Order of two Bloch levels at Z in an orthorhombic lattice with space group Pnnm

A particle in the infinite continuum has H = −∇² + V, with

V = C₁ − 0.6 C₂ − 0.5 C₃
C₁ = cos y cos z
C₂ = cos x cos z
C₃ = sin 2x sin y

The coordinates are the phases bᵢ·r of the cell's reciprocal basis, so ∇² = ∂x² + 0.75∂y² + 1.25∂z², with energies in units of ħ²b₁²/2m. Reciprocal vectors G = (h, j, l) have integer entries, and |G|² = h² + 0.75j² + 1.25l².

At Bloch vector k = (0, 0, 1/2), sector A is odd under (x, y, z) → (−x, −y, −z) and (x, y, −z). Sector B is even under (−x, −y, −z), and odd under (x, y, −z). Bound their lowest levels, E_A and E_B, and Δ = E_B − E_A.

Bounds are rounded outwards (lower ones down, upper ones up), and each term in a sum's upper bound is rounded up. Percentages and bounds on Δ come from the printed numbers.

Term by term V ≥ −(1×1 + 0.6×1 + 0.5×1) = −2.1, and subdividing the cell proves V ≥ v = −1.62.

Sector A has symmetrized waves of kinetic energy 0.3125, 1.0625, 1.3125, …, of which seven are needed.

function | kinetic energy t | mean square
f₁ = sin(z/2) | 0.3125 | 1/2
f₂ = cos y sin(z/2) | 1.0625 | 1/4
f₃ = cos x sin(z/2) | 1.3125 | 1/4
f₄ = cos y sin(3z/2) | 3.5625 | 1/4
f₅ = cos x sin(3z/2) | 3.8125 | 1/4
f₆ = cos(2x + y) sin(z/2) | 5.0625 | 1/4
f₇ = cos(2x − y) sin(z/2) | 5.0625 | 1/4

C₁f₁ = −(1/2) f₂ + (1/2) f₄
C₂f₁ = −(1/2) f₃ + (1/2) f₅
C₃f₁ = −(1/2) f₆ + (1/2) f₇
Vf₁ = −0.5 f₂ + 0.3 f₃ + 0.5 f₄ − 0.3 f₅ + 0.25 f₆ − 0.25 f₇

So f₁ has energy θ = 0.3125, and squared couplings (after normalization) w₂ = 0.5²/2 = 0.125, w₃ = 0.3²/2 = 0.045, w₄ = 0.5²/2 = 0.125, w₅ = 0.3²/2 = 0.045, w₆ = 0.25²/2 = 0.03125 and w₇ = 0.25²/2 = 0.03125. Orthogonal to f₁, H ≥ t + v ≥ 1.0625 − 1.62 = −0.5575. By the Schur complement, any E below −0.5575 with Σ w/(t + v − E) ≤ θ − E is a lower bound. At E = −0.71 the sum is 0.125/0.1525 + 0.045/0.4025 + 0.125/2.6525 + 0.045/2.9025 + 0.0625/4.1525 ≤ 0.820 + 0.112 + 0.048 + 0.016 + 0.016 = 1.012, and θ − E = 1.0225, so E_A ≥ −0.71. Temple's inequality gives nothing from f₁, since −0.5575, the bound on the sector's second level, doesn't exceed θ. V averages 0 in f₂, so f₁ + u f₂ has energy (0.3125 − 0.5 u + 0.53125 u²)/(1 + 0.5 u²), and u = 0.56 gives E_A ≤ 0.18.

Sector B starts at t = 1.0625, 1.3125, 2.0625, …, of which ten are needed.

function | t | mean square
g₁ = sin y sin(z/2) | 1.0625 | 1/4
g₂ = sin(x + y) sin(z/2) | 2.0625 | 1/4
g₃ = sin(x − y) sin(z/2) | 2.0625 | 1/4
g₄ = sin 2y sin(z/2) | 3.3125 | 1/4
g₅ = sin 2x sin(z/2) | 4.3125 | 1/4
g₆ = sin(x + y) sin(3z/2) | 4.5625 | 1/4
g₇ = sin(x − y) sin(3z/2) | 4.5625 | 1/4
g₈ = sin 2y sin(3z/2) | 5.8125 | 1/4
g₉ = sin(2x + 2y) sin(z/2) | 7.3125 | 1/4
g₁₀ = sin(2x − 2y) sin(z/2) | 7.3125 | 1/4

C₁g₁ = −(1/4) g₄ + (1/4) g₈
C₂g₁ = −(1/4) g₂ + (1/4) g₃ + (1/4) g₆ − (1/4) g₇
C₃g₁ = (1/2) g₅ − (1/4) g₉ − (1/4) g₁₀
Vg₁ = 0.15 g₂ − 0.15 g₃ − 0.25 g₄ − 0.25 g₅ − 0.15 g₆ + 0.15 g₇ + 0.25 g₈ + 0.125 g₉ + 0.125 g₁₀

Here θ = 1.0625, and w₂ = 0.15² = 0.0225, w₃ = 0.15² = 0.0225, w₄ = 0.25² = 0.0625, w₅ = 0.25² = 0.0625, w₆ = 0.15² = 0.0225, w₇ = 0.15² = 0.0225, w₈ = 0.25² = 0.0625, w₉ = 0.125² = 0.015625 and w₁₀ = 0.125² = 0.015625. E must stay below 1.3125 − 1.62 = −0.3075. At E = −0.31 the sum is 0.045/0.7525 + 0.0625/2.0025 + 0.0625/3.0025 + 0.045/3.2525 + 0.0625/4.5025 + 0.03125/6.0025 ≤ 0.060 + 0.032 + 0.021 + 0.014 + 0.014 + 0.006 = 0.147, and θ − E = 1.3725, so E_B ≥ −0.31. Temple fails, as −0.3075 ≤ θ. V averages 0 in g₄, so g₁ + u g₄ has energy (1.0625 − 0.5 u + 3.3125 u²)/(1 + u²), and u = 0.11 gives E_B ≤ 1.04.

So far −0.49 ≤ Δ ≤ 1.75, which leaves the order open. Now let P project on a sector's n functions of least kinetic energy, listed above or not. Ritz's upper bound ignores the rest. Schur's lower bound keeps the couplings to them, but lowers V to −1.62 among them. Aronszajn's lowers W = V + 1.62 ≥ 0 to WP(PWP)⁻¹PW, and also bounds the second level, which Temple's inequality needs.

sector | n | Ritz (upper) | Schur | Aronszajn | Temple | (upper − best lower)/splitting | time
A | 1 | 0.32 | −0.71 | −0.63 | no bound | 108% | 4 ms
A | 3 | 0.14 | −0.05 | −0.01 | −0.89 | 17% | 4 ms
A | 7 | 0.115 | 0.003 | 0.017 | −0.172 | 11% | 5 ms
A | 16 | 0.0524 | 0.0472 | 0.0474 | 0.0245 | 0.57% | 6 ms
A | 36 | 0.04871 | 0.04832 | 0.04833 | 0.04511 | 0.043% | 8 ms
A | 81 | 0.0483807 | 0.0483778 | 0.0483779 | 0.0483297 | 0.00032% | 20 ms
B | 1 | 1.07 | −0.31 | −0.31 | no bound | 157% | 3 ms
B | 4 | 1.02 | 0.85 | 0.86 | −4.53 | 18% | 5 ms
B | 10 | 0.961 | 0.907 | 0.911 | −0.419 | 5.7% | 4 ms
B | 23 | 0.9277 | 0.9262 | 0.9263 | 0.8647 | 0.16% | 6 ms
B | 51 | 0.926592 | 0.926514 | 0.926515 | 0.920847 | 0.0088% | 12 ms
B | 114 | 0.92652351 | 0.92652277 | 0.92652277 | 0.92643188 | 8.4×10⁻⁵% | 33 ms

Hence 0.87814207 ≤ Δ ≤ 0.87814561, and A is lower. Among all the levels at this k (uncertified), E_A is shared by bands 1 and 2 and E_B is shared by bands 3 and 4.

First-order perturbation theory gives Δ = 0.75. Second order gives 0.3125 − 0.125/0.75 − 0.045/1 − 0.125/3.25 − 0.045/3.5 − 0.0625/4.75 ≈ 0.0364 for A, which is provably too low, by about 1.4% of |Δ|. For B it gives 1.0625 − 0.045/1 − 0.0625/2.25 − 0.0625/3.25 − 0.045/3.5 − 0.0625/4.75 − 0.03125/6.25 ≈ 0.9395, which is provably too high, by about 1.5% of |Δ|.

Against E_B ≈ 0.9265, at n = 10 the Ritz value, 0.9609, is 0.0344 too high and the Schur bound, 0.9072, is 0.0193 too low. The omitted part of the state has mean kinetic energy 5.4 and mean potential −0.1 (uncertified), where the bound assumes −1.62. Giving every omitted function the least of their kinetic energies, 4.5625, makes the Schur bound 0.8829, which multiplies its error by 2.3. Using the floor −2.1 instead makes the Schur bound 0.8950, which multiplies its error by 1.6.